A particle in a polyomino of 14 squares with two partitions

· A B C D
E F G H I
J K L M ·
N · · · ·

A to N are unit squares. Walls of zero thickness stand between D and I and between K and L. Bound the lowest eigenvalue λ of the continuum −∇² in the lettered region, with ψ = 0 on its walls. How is the kinetic energy shared between the directions?

Bounds, including the ranges in percent, are rounded outwards (lower ones down, upper ones up). Gaps and those ranges come from the printed bounds.

Enlarging the region lowers λ, so the enclosing 5×4 box gives λ ≥ π²(1/25 + 1/16) ≥ 1.011. Rounding it into a disc of the same area 14 also lowers it (Faber–Krahn), so λ ≥ 2.4048²π/14 ≥ 1.297. Along a wall-to-wall chord of length ℓ, the kinetic energy is at least π²/ℓ² per unit probability. Summed over the axis-parallel chords through a point, 1/ℓ² is 1/25 + 1/9 = 34/225 in E, F, G and H; 1/16 + 1/9 = 25/144 in A, B and C; 1/9 + 1/4 = 13/36 in J, K, L and M; 1/25 + 1 = 26/25 in I; 1/16 + 1 = 17/16 in D; 1/9 + 1 = 10/9 in N. So λ ≥ 34π²/225 ≥ 1.491.

The inscribed 3×2 rectangle ABCFGH gives λ ≤ 13π²/36 ≤ 3.565. A better trial state mixes the normalized ground states of four rectangles, each extended by zero: u₁ on ABCFGH (3×2, level 3.565), u₂ on BCGHLM (2×3, level 3.565), u₃ on EFJK (2×2, level 4.935) and u₄ on EFGHI (5×1, level 10.27). Where they overlap, (∫uᵢuⱼ, ∫∇uᵢ·∇uⱼ) is (0.656, 1.44) for u₁u₂; (0.0593, −0.353) for u₁u₃; (0.543, 1.56) for u₁u₄; (0.528, 0.788) for u₂u₄; (0.273, 0.784) for u₃u₄. These are rounded to the safe side, and ψ = 10u₁ + 9u₂ + 3u₃ + u₄ has ∫ψ² ≥ 334.64 and ∫|∇ψ|² ≤ 988.058, so λ ≤ 2.953.

Hersch's method gives each shared edge its own number p, and adds p∫ψ² over that edge to the energy on one side and −p∫ψ² on the other, which changes nothing in total. Each square then separates into intervals with these Robin coefficients at their ends (∞ at walls), and λ is at least the lowest square's level. The table gives each interval's two coefficients and its ground state, with rounded constants and coordinates measured within the square, and adds up the exact levels, each rounded down.

square | x ends: ground state | y ends: ground state | level ≥
A | (∞, −0.4): sin(1.26x) | (−0.8, ∞): sin(0.759(1−y)) | 1.598 + 0.576 = 2.174
B | (0.4, 0.4): cos(0.866x − 0.43) | (−0.5, ∞): sin(1.17(1−y)) | 0.749 + 1.358 = 2.107
C | (−0.4, 2.8): sin(0.834(1−x) + 0.29) | (−0.5, ∞): sin(1.17(1−y)) | 0.695 + 1.358 = 2.053
D | (−2.8, ∞): sinh(2.78(1−x)) | (∞, ∞): sin(πy) | −7.720 + 9.869 = 2.149
E | (∞, −1.3): sinh(0.978x) | (0.3, ∞): sin(1.74(1−y)) | −0.956 + 3.032 = 2.076
F | (1.3, −0.4): sin(0.539x + 0.39) | (1.4, 0.8): cos(1.34y − 0.81) | 0.290 + 1.804 = 2.094
G | (0.4, 0.3): cos(0.812x − 0.46) | (1.3, 0.5): cos(1.21y − 0.82) | 0.659 + 1.468 = 2.127
H | (−0.3, 2.8): sin(0.938(1−x) + 0.32) | (0.9, 0.5): cos(1.11y − 0.68) | 0.879 + 1.225 = 2.104
I | (−2.8, ∞): sinh(2.78(1−x)) | (∞, ∞): sin(πy) | −7.720 + 9.869 = 2.149
J | (∞, −0.5): sin(1.17x) | (2.8, −0.3): sin(0.938y + 0.32) | 1.358 + 0.879 = 2.237
K | (0.5, ∞): sin(1.84(1−x)) | (∞, −1.4): sinh(1.14y) | 3.373 − 1.301 = 2.072
L | (∞, 0.3): sin(1.74x) | (∞, −1.3): sinh(0.978y) | 3.032 − 0.956 = 2.076
M | (−0.3, ∞): sin(1.35(1−x)) | (∞, −0.9): sin(0.542y) | 1.829 + 0.294 = 2.123
N | (∞, ∞): sin(πx) | (∞, −2.8): sinh(2.78y) | 9.869 − 7.720 = 2.149

Hence λ ≥ 2.053, set by C. Subdividing tightens this. Each row below uses the optimal p on its grid for the lower bound, and Rayleigh–Ritz with piecewise biquadratic functions for the upper one. Graded parts grow as 1:3:5:… from both ends.

parts per side | numbers p | functions | lower | upper | gap/upper | time
1 | 17 | 35 | 2.111 | 2.465 | 14% | 9 ms
2 equal | 90 | 181 | 2.205 | 2.417 | 8.8% | 20 ms
4 equal | 404 | 809 | 2.278 | 2.393 | 4.8% | 60 ms
8 equal | 1704 | 3409 | 2.322 | 2.381 | 2.5% | 0.2 s
8 graded | 1704 | 3409 | 2.346 | 2.373 | 1.1% | 0.2 s
16 graded | 6992 | 13985 | 2.3621 | 2.3702 | 0.34% | 0.8 s

The certificate's 2.053 closes 64% of the gap between the chords' 1.491 and the upper bound 2.3702.

Let T be the ground state's kinetic energy along the x axis. Multiplying that term by t is the same as dividing lengths along the axis by √t, and the new level is at most 2.3702 + (t − 1)T.

t | lower | upper | hence
0.25 | 1.5119 | 1.5172 | T ≤ 1.15
0.64 | 1.9866 | 1.9967 | T ≤ 1.07
0.81 | 2.167 | 2.180 | T ≤ 1.07
1.21 | 2.556 | 2.572 | T ≥ 0.884
1.44 | 2.762 | 2.780 | T ≥ 0.890
4 | 4.655 | 4.688 | T ≥ 0.761

With 2.3621 ≤ λ ≤ 2.3702, T is 37% to 46% of λ along x (the best trial state has 41.4%).